Hydrogen in a spherical cavity: hypervirial bounds

In atomic units, H = −½∇² − 1/r acts in the 3D continuum region r < 10, with ψ = 0 at r = 10. Use moments of the density to locate E, the second level with ℓ = 1, and its force on the wall at r = R = 10, meaning −∂E/∂R at fixed potential. Levels are counted within that sector.

Bounds, including intermediate ones, are rounded outwards (lower ones down, upper ones up). Gaps come from the printed numbers.

With r = 10x and e = 200E, u = r × (radial function) obeys −u″ + Qu = eu, where Q = 2/x² − 20/x. Let ∫u² dx = 1 and w = u′(1)². For g(0) = 0, the commutator with g∂ + ∂g gives ⟨Dg⟩ = g(1)w, where Dg = ½g‴ + 2(e − Q)g′ − Q′g. So
  g = x: w = 2e + 20⟨1/x⟩
  g = x²: w = 4e⟨x⟩ − 4⟨1/x⟩ + 60
  g = x³: w = 6e⟨x²⟩ − 5 + 100⟨x⟩
  g = x⁴: w = 8e⟨x³⟩ + 140⟨x²⟩
  g = x⁵: w = 10e⟨x⁴⟩ + 14⟨x²⟩ + 180⟨x³⟩
  g = x⁶: w = 12e⟨x⁵⟩ + 40⟨x³⟩ + 220⟨x⁴⟩
  g = x⁷: w = 14e⟨x⁶⟩ + 81⟨x⁴⟩ + 260⟨x⁵⟩
  g = x⁸: w = 16e⟨x⁷⟩ + 140⟨x⁵⟩ + 300⟨x⁶⟩
If Dg > 0 inside and g(1) ≤ 0, the two sides have opposite signs, so no level has that e. Dg is linear in e, so checking two energies excludes all between. The windows below are placed knowing the levels, from local-energy bounds.

g = x + 4x² − 292x³ + 1654x⁴ − 3847x⁵ + 4496x⁶ − 2640x⁷ + 624x⁸ has g(1) = 0 and
  x·Dg = e(2x + 16x² − 1752x³ + 13232x⁴ − 38470x⁵ + 53952x⁶ − 36960x⁷ + 9984x⁸) + 4 + 1700x − 29200x² + 177702x³ − 512620x⁴ + 775280x⁵ − 599040x⁶ + 187200x⁷.
At e = −14 that is 4 + 1672x − 29424x² + 202230x³ − 697868x⁴ + 1313860x⁵ − 1354368x⁶ + 704640x⁷ − 139776x⁸, which stays above 0.68 on 0 < x < 1, coming closest near x = 0.52.
At e = −11 that is 4 + 1678x − 29376x² + 196974x³ − 658172x⁴ + 1198450x⁵ − 1192512x⁶ + 593760x⁷ − 109824x⁸, which stays above 1.3 on 0 < x < 1, coming closest near x = 0.19.
This excludes −14 ≤ e ≤ −11.

g = x + 4x² − 185x³ + 1000x⁴ − 2260x⁵ + 2552x⁶ − 1432x⁷ + 320x⁸ has g(1) = 0 and
  x·Dg = e(2x + 16x² − 1110x³ + 8000x⁴ − 22600x⁵ + 30624x⁶ − 20048x⁷ + 5120x⁸) + 4 + 1165x − 18500x² + 108360x³ − 304720x⁴ + 445448x⁵ − 327520x⁶ + 96000x⁷.
At e = −5 that is 4 + 1155x − 18580x² + 113910x³ − 344720x⁴ + 558448x⁵ − 480640x⁶ + 196240x⁷ − 25600x⁸, which stays above 0.45 on 0 < x < 1, coming closest near x = 0.58.
At e = −3 that is 4 + 1159x − 18548x² + 111690x³ − 328720x⁴ + 513248x⁵ − 419392x⁶ + 156144x⁷ − 15360x⁸, which stays above 0.79 on 0 < x < 1, coming closest near x = 0.20.
This excludes −5 ≤ e ≤ −3.

Local-energy bounds show that the second level is the only one between e = −3 and 37, with the next Δ ≈ 53.4 higher. For each degree of g, linear programs extend chains of excluded windows inwards from those two values until the steps become small, each aimed part of the way to the known level and checked exactly. On what is left, any g with g(1) = 1 puts w between the extremes of Dg.
degree | new windows | e ≥ | e ≤ | gap/Δ | w ≥ | w ≤ | seconds
4 | 0 | −3 | 37 | 0.75 | – | – | 0.05
6 | 0 | −3 | 37 | 0.75 | – | – | 0.07
8 | 3 | −1 | 37 | 0.71 | – | – | 0.1
10 | 8 | 7 | 37 | 0.56 | – | – | 0.3
12 | 27 | 9.53 | 10.45 | 0.017 | 70.6 | 72.6 | 1
14 | 34 | 9.80 | 9.94 | 0.0026 | 71.19 | 71.48 | 2
16 | 9 | 9.822 | 9.885 | 0.0012 | 71.24 | 71.38 | 0.7
The best of these give 0.04911 ≤ E ≤ 0.04943, and the force w/(2R³) = w/2000 lies between 0.035620 and 0.035690.

The eigenfunction has e ≈ 9.84, ⟨1/x⟩ ≈ 2.580, ⟨x⟩ ≈ 0.5488 and ⟨x²⟩ ≈ 0.3625 (uncertified), so the first relation reads w ≈ 19.68 + 51.60 ≈ 71.3.